Bound states of a waveguide dead end with one lead

↑ ·
A B

The lettered columns are 2 and 2 wide, and the row is 1 high. The arrow continues its row or column to infinity. With hard walls, bound the eigenvalues λₙ of −∇² below the continuum.

Bounds are rounded outwards (lower ones down, upper ones up).

The lead is 2 wide, so the continuum's edge is π²/4 = 2.467401. Cutting off the lead and separating these pieces, with Neumann conditions on all sides that aren't entirely wall, can only lower any level that lies below the edge:

piece | size | hard on | levels/π²
AB | 4×1 | left, right, bottom | too high: (1/4)² + (1/2)² = 5/16

No value is below 1/4, which already rules out such a level.

Cut each lead off. A hard wall at the cut raises the levels. A Robin wall with the coefficient κ = √(t − ε), where t is that lead's threshold, can only lower any level that lies below the energy ε. With ε at the edge, finite elements (Lehmann–Goerisch from below, Ritz from above) bracket the count:

lead kept, in widths | Robin levels ≥ | hard levels ≤ | count | time
0 | 4.415 | 10.49 | 0 | 0.2 s
1/2 | 3.013 | 4.700 | 0 | 0.4 s
3/2 | 2.611 | 3.048 | 0 | 0.2 s

So no level lies below the edge.